Density-matrix bounds for formaldazine (H₂CNNCH₂) as it twists about C1–N1, (8e, 7o)

The model geometry is C2, with these bond lengths in Å: C1–N1, C2–N2 1.26; N1–N2 1.27; C1–H1, C2–H3 1.09; C1–H2, C2–H4 1.08. Angles: N2–N1–C1 132°, H1–C1–N1 124°, H2–C1–N1 118°. Dihedrals: C2–N2–N1–C1 102°, N2–N1–C1–H1 −10°, H2–C1–N1–N2 169°. From there the two halves turn rigidly about C1–N1, until the dihedral H1–C1–N1–N2 is θ = 0°, 20°, 40°, 55°, 70°, 80° and 90°. At each point H is the Coulomb Hamiltonian of 8 electrons in the 7 natural orbitals of a singlet CASSCF/6-31G solution, with 11 inner orbitals kept full. This finite model is defined by its integrals in double precision, and its lower bounds say nothing about the continuum.

Orbitals at 0° (main atomic weights):
1: mixed; N1 2p 34%, N1 2s 27%, N2 2p 26%
2: σ(C1–N1); N1 2p 48%, C1 2p 31%
3: π(C1–N1); C1 2p 49%, N1 2p 48%
4: π(C2–N2); C2 2p 50%, N2 2p 45%
5: π*(C2–N2); C2 2p 50%, N2 2p 44%
6: π*(C1–N1); C1 2p 49%, N1 2p 44%
7: σ*(C1–N1); C1 2p 31%, C1 2s 23%, N1 2p 22%

E(θ) is H's lowest singlet eigenvalue, in millihartree (mEh) from −186.764 hartree. The correlation energy will mean its depth below the restricted Hartree–Fock solution of H that is reached from Φ, the closed-shell determinant of these orbitals with most weight in that state. How do the lower bounds hold up along this path, and do MP2 or coupled cluster fall below them?

Energy bounds are rounded outwards (lower ones down, upper ones up), and MP2, CCSD and CCSD(T) energies towards E. The bounds' gaps, and the percentages that follow, come from the printed numbers.

⟨H⟩ is linear in the one- and two-electron density matrices (the moments), so its minimum under conditions that every state obeys is a lower bound, here certified in interval arithmetic. The minimizing moments are called the optimum. With annihilators a, occupations n = a†a and their total N, ⟨B†B⟩ ≥ 0 for any linear combination B of monomials aa (D), a†a† (Q) or a†a (G). For aaa (T1) or a†aa (T2), the three-electron terms cancel in ⟨B†B + BB†⟩ ≥ 0. The moments are spin-invariant, and obey the sum rules ⟨X(N − 8)⟩ = ⟨XS_z⟩ = 0 for X = 1 or a†a.

Full CI gives the trial state Ψ, which is numerically exact, so the gaps below are the lower bounds' own slack.
θ | natural occupations | weight of Φ | correlation energy | E ≤
0° | 2.00 1.98 1.92 1.91 0.10 0.08 0.02 | 0.91 | 106 | −106.031
20° | 2.00 1.98 1.92 1.90 0.10 0.08 0.02 | 0.90 | 107 | −96.113
40° | 2.00 1.98 1.91 1.90 0.10 0.09 0.02 | 0.90 | 109 | −72.412
55° | 2.00 1.98 1.90 1.89 0.12 0.09 0.02 | 0.89 | 110 | −46.972
70° | 2.00 1.98 1.90 1.86 0.14 0.09 0.02 | 0.88 | 113 | −17.079
80° | 2.00 1.98 1.91 1.85 0.16 0.09 0.02 | 0.87 | 113 | 3.202
90° | 1.99 1.98 1.90 1.86 0.14 0.10 0.02 | 0.87 | 112 | 5.088

Lower bounds, with each gap as a share of the correlation energy:
θ | DQ | DQG | DQG+T1 | DQG+T1+T2
0° | −348 (228%) | −111.83 (5.5%) | −108.25 (2.1%) | −106.244 (0.20%)
20° | −337 (225%) | −101.76 (5.3%) | −98.29 (2.0%) | −96.318 (0.19%)
40° | −311 (219%) | −78.09 (5.2%) | −74.58 (2.0%) | −72.609 (0.18%)
55° | −279 (211%) | −53.29 (5.7%) | −49.24 (2.1%) | −47.170 (0.18%)
70° | −252 (208%) | −24.26 (6.4%) | −19.58 (2.2%) | −17.283 (0.18%)
80° | −226 (203%) | −4.53 (6.8%) | 0.63 (2.3%) | 3.003 (0.18%)
90° | −265 (241%) | −3.23 (7.4%) | 2.20 (2.6%) | 4.839 (0.22%)
mean seconds | 0.2 | 0.5 | 1 | 8.2

Next is the DQG optimum, uncertified. An eigenvalue is the least value of a condition's mean square over B with coefficients of norm 1 (– if above −10⁻⁵).
θ | DQG gap | largest difference from Ψ's occupations | T1 eigenvalue | T2 eigenvalue | gap closed by T1
0° | 5.799 | 0.011 | −0.0043 | −0.0071 | 62%
20° | 5.647 | 0.010 | −0.0042 | −0.0067 | 61%
40° | 5.678 | 0.010 | −0.0045 | −0.0069 | 62%
55° | 6.318 | 0.018 | −0.0047 | −0.0074 | 64%
70° | 7.181 | 0.026 | −0.0060 | −0.0089 | 65%
80° | 7.732 | 0.031 | −0.0078 | −0.011 | 67%
90° | 8.318 | 0.030 | −0.0068 | −0.010 | 65%

At 0°, Ψ has the leading weights |2222000⟩ 0.906, |2220200⟩ 0.043, |2202020⟩ 0.029 (digits are occupations of that point's natural orbitals, in order). The DQG optimum violates T2, for example on orbitals 2 [σ(C1–N1)], 6 [π*(C1–N1)] and 7 [σ*(C1–N1)]. Take B₁ = a†₂↓a₆↑a₂↑ and B₂ = a†₇↓a₇↑a₆↑ (braces are anticommutators).
rounded mean of | Ψ | DQG
{B₁†, B₁} = n₂↑(1−n₂↓)n₆↑ + (1−n₂↑)n₂↓(1−n₆↑) = n₂↓ − n₂↑n₂↓ + n₂↑n₆↑ − n₂↓n₆↑ | 0.0067 | 0.0072
{B₂†, B₂} = n₆↑n₇↑(1−n₇↓) + (1−n₆↑)(1−n₇↑)n₇↓ | 0.0029 | 0.0009
{B₁†, B₂} = −[n₆↑ + (1−n₆↑)]a†₂↑a†₇↓a₇↑a₂↓ = −a†₂↑a†₇↓a₇↑a₂↓ | 0.0041 | 0.0042
In the last column the cross term's size exceeds the Cauchy–Schwarz limit √(0.0072×0.0009) = 0.0025. For B = B₁ − 2B₂, ⟨B†B + BB†⟩ = 0.0072 + 4×0.0009 − 4×0.0042 = −0.0060, against 0.0019 in Ψ. Alone, this 2×2 block gives E ≥ −111.50, closing 5.7% of the gap.

That optimum also violates T1, for example on orbitals 2 [σ(C1–N1)], 6 [π*(C1–N1)] and 7 [σ*(C1–N1)]. Take B₁ = a₇↑a₆↑a₂↓ and B₂ = a₇↑a₆↓a₂↑.
rounded mean of | Ψ | DQG
{B₁†, B₁} = n₂↓n₆↑n₇↑ + (1−n₂↓)(1−n₆↑)(1−n₇↑) = 1 − n₂↓ − n₆↑ − n₇↑ + n₂↓n₆↑ + n₂↓n₇↑ + n₆↑n₇↑ | 0.0029 | 0.0015
{B₂†, B₂} = n₂↑n₆↓n₇↑ + (1−n₂↑)(1−n₆↓)(1−n₇↑) | 0.0012 | 0.0009
{B₁†, B₂} = [n₇↑ + (1−n₇↑)]a†₂↓a†₆↑a₆↓a₂↑ = a†₂↓a†₆↑a₆↓a₂↑ | 0.0015 | 0.0021
In the last column the cross term's size exceeds the Cauchy–Schwarz limit √(0.0015×0.0009) = 0.0012. For B = B₁ − B₂, ⟨B†B + BB†⟩ = 0.0015 + 0.0009 − 2×0.0021 = −0.0018, against 0.0011 in Ψ. Alone, this 2×2 block gives E ≥ −111.80, closing 0.5% of the gap.

At 90°, where the DQG gap is largest in mEh, Ψ has the leading weights |2222000⟩ 0.875, |2220200⟩ 0.042, |2202020⟩ 0.020. The DQG optimum violates T2, for example on orbitals 2 [σ(C1–N1)], 5 [π*(C1–N1)] and 7 [σ*(C1–N1)]. Take B₁ = a†₂↓a₅↑a₂↑ and B₂ = a†₇↓a₇↑a₅↑.
rounded mean of | Ψ | DQG
{B₁†, B₁} = n₂↑(1−n₂↓)n₅↑ + (1−n₂↑)n₂↓(1−n₅↑) = n₂↓ − n₂↑n₂↓ + n₂↑n₅↑ − n₂↓n₅↑ | 0.0058 | 0.0074
{B₂†, B₂} = n₅↑n₇↑(1−n₇↓) + (1−n₅↑)(1−n₇↑)n₇↓ | 0.0023 | −0.0002
{B₁†, B₂} = −[n₅↑ + (1−n₅↑)]a†₂↑a†₇↓a₇↑a₂↓ = −a†₂↑a†₇↓a₇↑a₂↓ | 0.0031 | 0.0034
The last column's −0.0002 for B₂ is already impossible, and the cross term makes it worse. For B = B₁ − 2B₂, ⟨B†B + BB†⟩ = 0.0074 − 4×0.0002 − 4×0.0034 = −0.0070, against 0.0026 in Ψ. Alone, this 2×2 block gives E ≥ −2.95, closing 3.4% of the gap.

That optimum also violates T1, for example on orbitals 1 [nonbonding], 2 [σ(C1–N1)], 5 [π*(C1–N1)] and 7 [σ*(C1–N1)]. Take B₁ = a₇↑a₅↑a₁↑ and B₂ = a₇↑a₅↑a₂↑.
rounded mean of | Ψ | DQG
{B₁†, B₁} = n₁↑n₅↑n₇↑ + (1−n₁↑)(1−n₅↑)(1−n₇↑) = 1 − n₁↑ − n₅↑ − n₇↑ + n₁↑n₅↑ + n₁↑n₇↑ + n₅↑n₇↑ | 0.0033 | 0.0028
{B₂†, B₂} = n₂↑n₅↑n₇↑ + (1−n₂↑)(1−n₅↑)(1−n₇↑) | 0.0007 | 0.0005
{B₁†, B₂} = [n₅↑n₇↑ − (1−n₅↑)(1−n₇↑)]a†₁↑a₂↑ = −(1 − n₅↑ − n₇↑)a†₁↑a₂↑ | −0.0010 | −0.0022
In the last column the cross term's size exceeds the Cauchy–Schwarz limit √(0.0028×0.0005) = 0.0012. For B = B₁ + B₂, ⟨B†B + BB†⟩ = 0.0028 + 0.0005 − 2×0.0022 = −0.0011, against 0.0020 in Ψ. Alone, this 2×2 block gives E ≥ −3.20, closing 0.4% of the gap.

MP2, CCSD (iterated from the CISD amplitudes) and CCSD(T) are floating-point values for the same H, on the restricted Hartree–Fock solution that Φ relaxes to.
θ | HOMO–LUMO gap (hartree) | MP2 | CCSD | CCSD(T)
0° | 0.60 | −76.6 | −105.41 | −105.69
20° | 0.59 | −66.2 | −95.50 | −95.77
40° | 0.57 | −41.0 | −71.78 | −72.06
55° | 0.51 | −12.9 | −46.25 | −46.58
70° | 0.45 | 20.0 | −16.18 | −16.64
80° | 0.43 | 41.5 | 4.27 | 3.61
90° | 0.44 | 42.4 | 6.34 | 5.59
All the values shown lie above the upper bounds, and so above E.

One point's lower bound and another's upper bound enclose E(90°) − E(0°), which the trial energies put at 111.119.
conditions | at least | at most | width over that
DQG | −3.23 − (−106.031) = 102.801 | 5.088 − (−111.83) = 116.918 | 13%
DQG+T1 | 2.20 − (−106.031) = 108.231 | 5.088 − (−108.25) = 113.338 | 4.6%
DQG+T1+T2 | 4.839 − (−106.031) = 110.87 | 5.088 − (−106.244) = 111.332 | 0.42%
DQG proves that 0° is the lowest of these points in this orbital space, whereas DQ cannot rule out 20°, 40°, 55°, 70°, 80° or 90°.